The zero-point energy of springs on a graph of six sites and eight bonds

Each site has a position x and a momentum p = −i∂/∂x. Enclose the lowest eigenvalue E₀ of
  (a) 2H = Σ pᵢ² + 2x₁² + 4x₂² + x₃² + x₄² + 4x₅² + 2x₆² + 3(x₁ − x₂)² + (x₂ − x₃)² + (x₂ − x₄)² + (x₃ − x₄)² + (x₃ − x₅)² + (x₄ − x₅)² + (x₄ − x₆)² + 3(x₅ − x₆)²
  (b) 2H = Σ pᵢ² + 4x₁² + 4x₂² + 4x₃² + 4x₄² + 4x₅² + 4x₆² + (x₁ − x₂)² + (x₂ − x₃)² + (x₂ − x₄)² + (x₃ − x₄)² + (x₃ − x₅)² + (x₄ − x₅)² + (x₄ − x₆)² + (x₅ − x₆)²

Bounds are rounded outwards (lower ones down, upper ones up), and the rounded matrix W has its diagonal lowered where the proof needs it. Percentages come from the rounded numbers as printed.

(a) The potential is xᵀKx/2, with K = [[5, −3, 0, 0, 0, 0], [−3, 9, −1, −1, 0, 0], [0, −1, 4, −1, −1, 0], [0, −1, −1, 5, −1, −1], [0, 0, −1, −1, 9, −3], [0, 0, 0, −1, −3, 6]]. Dropping the springs gives E₀ ≥ 3 + √2 ≥ 4.4142, and a product of Gaussians gives E₀ ≤ ½Σ√Kᵢᵢ = 4 + √5 + √6/2 ≤ 7.4609. The exact answer is ½ tr √K, so let W be a rounded, symmetric √K. With A = ∇ + Wx and R = K − W², 2H = A†·A + ΣWᵢᵢ + xᵀRx. If R is diagonally dominant then R ⪰ 0, and ½ tr W is a lower bound. The energy of the state exp(−xᵀWx/2) exceeds that by ¼ tr(RW⁻¹), which is at most (tr R)/(4w) if W ⪰ w > 0.

Take W = [[2, −0.6, 0, 0, 0, 0], [−0.6, 2.8, −0.2, −0.2, 0, 0], [0, −0.2, 1.7, −0.3, −0.2, 0], [0, −0.2, −0.3, 2, −0.2, −0.3], [0, 0, −0.2, −0.2, 2.8, −0.6], [0, 0, 0, −0.3, −0.6, 2.2]].
Then R = [[0.64, −0.12, −0.12, −0.12, 0, 0], [−0.12, 0.72, −0.16, −0.1, −0.08, −0.06], [−0.12, −0.16, 0.94, 0.03, −0.16, −0.21], [−0.12, −0.1, 0.03, 0.74, −0.28, 0.14], [0, −0.08, −0.16, −0.28, 0.72, −0.06], [0, −0.06, −0.21, 0.14, −0.06, 0.71]], whose diagonal dominates by 0.28, 0.2, 0.26, 0.07, 0.14, 0.24. So E₀ ≥ 6.75. Gershgorin's discs give w = 1, and E₀ ≤ 6.75 + 4.47/(4·1) = 7.8675, which does not improve on the earlier upper bound.

Take W = [[2.05, −0.6, −0.05, −0.05, 0, 0], [−0.6, 2.8, −0.2, −0.2, 0, 0], [−0.05, −0.2, 1.8, −0.25, −0.2, −0.05], [−0.05, −0.2, −0.25, 2.05, −0.25, −0.25], [0, 0, −0.2, −0.25, 2.85, −0.6], [0, 0, −0.05, −0.25, −0.6, 2.3]].
Then R = [[0.4325, −0.11, 0.06, 0.0725, −0.0225, −0.015], [−0.11, 0.72, −0.16, −0.11, −0.09, −0.06], [0.06, −0.16, 0.6125, −0.1425, −0.1625, 0.0225], [0.0725, −0.11, −0.1425, 0.5675, 0.025, −0.075], [−0.0225, −0.09, −0.1625, 0.025, 0.415, 0.0175], [−0.015, −0.06, 0.0225, −0.075, 0.0175, 0.285]], whose diagonal dominates by 0.1525, 0.19, 0.065, 0.1425, 0.0975, 0.095. So E₀ ≥ 6.925. Gershgorin's discs give w = 1.05, and E₀ ≤ 6.925 + 3.0325/(4·1.05) ≤ 7.6471, which does not improve on the earlier upper bound.

Hence 6.925 ≤ E₀ ≤ 7.4609, a gap of 18% of the upper bound on what the springs add (7.4609 − 4.4142 = 3.0467). Numerically (uncertified) E₀ ≈ 7.2541, so the lower bound has 61% of the slack.

(b) Now K = [[5, −1, 0, 0, 0, 0], [−1, 7, −1, −1, 0, 0], [0, −1, 7, −1, −1, 0], [0, −1, −1, 8, −1, −1], [0, 0, −1, −1, 7, −1], [0, 0, 0, −1, −1, 6]]. Without springs, E₀ ≥ 6, and a product of Gaussians gives E₀ ≤ ½Σ√Kᵢᵢ = √2 + √5/2 + √6/2 + 3√7/2 ≤ 7.7257.

Take W = [[2.1, −0.2, 0, 0, 0, 0], [−0.2, 2.5, −0.2, −0.2, 0, 0], [0, −0.2, 2.5, −0.2, −0.2, 0], [0, −0.2, −0.2, 2.7, −0.2, −0.2], [0, 0, −0.2, −0.2, 2.5, −0.2], [0, 0, 0, −0.2, −0.2, 2.3]].
Then R = [[0.55, −0.08, −0.04, −0.04, 0, 0], [−0.08, 0.63, −0.04, 0, −0.08, −0.04], [−0.04, −0.04, 0.63, −0.04, −0.04, −0.08], [−0.04, 0, −0.04, 0.55, −0.04, −0.04], [0, −0.08, −0.04, −0.04, 0.63, −0.08], [0, −0.04, −0.08, −0.04, −0.08, 0.63]], whose diagonal dominates by 0.39, 0.39, 0.39, 0.39, 0.39, 0.39. So E₀ ≥ 7.3. Gershgorin's discs give w = 1.9, and E₀ ≤ 7.3 + 3.62/(4·1.9) = 591/76 ≤ 7.7764, which does not improve on the earlier upper bound.

Take W = [[2.18, −0.2, 0, 0, 0, 0], [−0.2, 2.58, −0.2, −0.2, −0.02, 0], [0, −0.2, 2.6, −0.2, −0.2, −0.02], [0, −0.2, −0.2, 2.78, −0.2, −0.2], [0, −0.02, −0.2, −0.2, 2.6, −0.2], [0, 0, −0.02, −0.2, −0.2, 2.4]].
Then R = [[0.2076, −0.048, −0.04, −0.04, −0.004, 0], [−0.048, 0.2232, −0.008, 0.028, 0.0236, −0.048], [−0.04, −0.008, 0.1196, −0.008, −0.008, 0.02], [−0.04, 0.028, −0.008, 0.1116, −0.008, −0.008], [−0.004, 0.0236, −0.008, −0.008, 0.1196, −0.044], [0, −0.048, 0.02, −0.008, −0.044, 0.1596]], whose diagonal dominates by 0.0756, 0.0676, 0.0356, 0.0196, 0.032, 0.0396. So E₀ ≥ 7.57. Gershgorin's discs give w = 1.96, and E₀ ≤ 7.57 + 0.9412/(4·1.96) = 6029/784 ≤ 7.6901.

Hence 7.57 ≤ E₀ ≤ 7.6901, a gap of 7.1% of the upper bound on what the springs add (7.6901 − 6 = 1.6901). Numerically E₀ ≈ 7.6640, so the lower bound has 78% of the slack.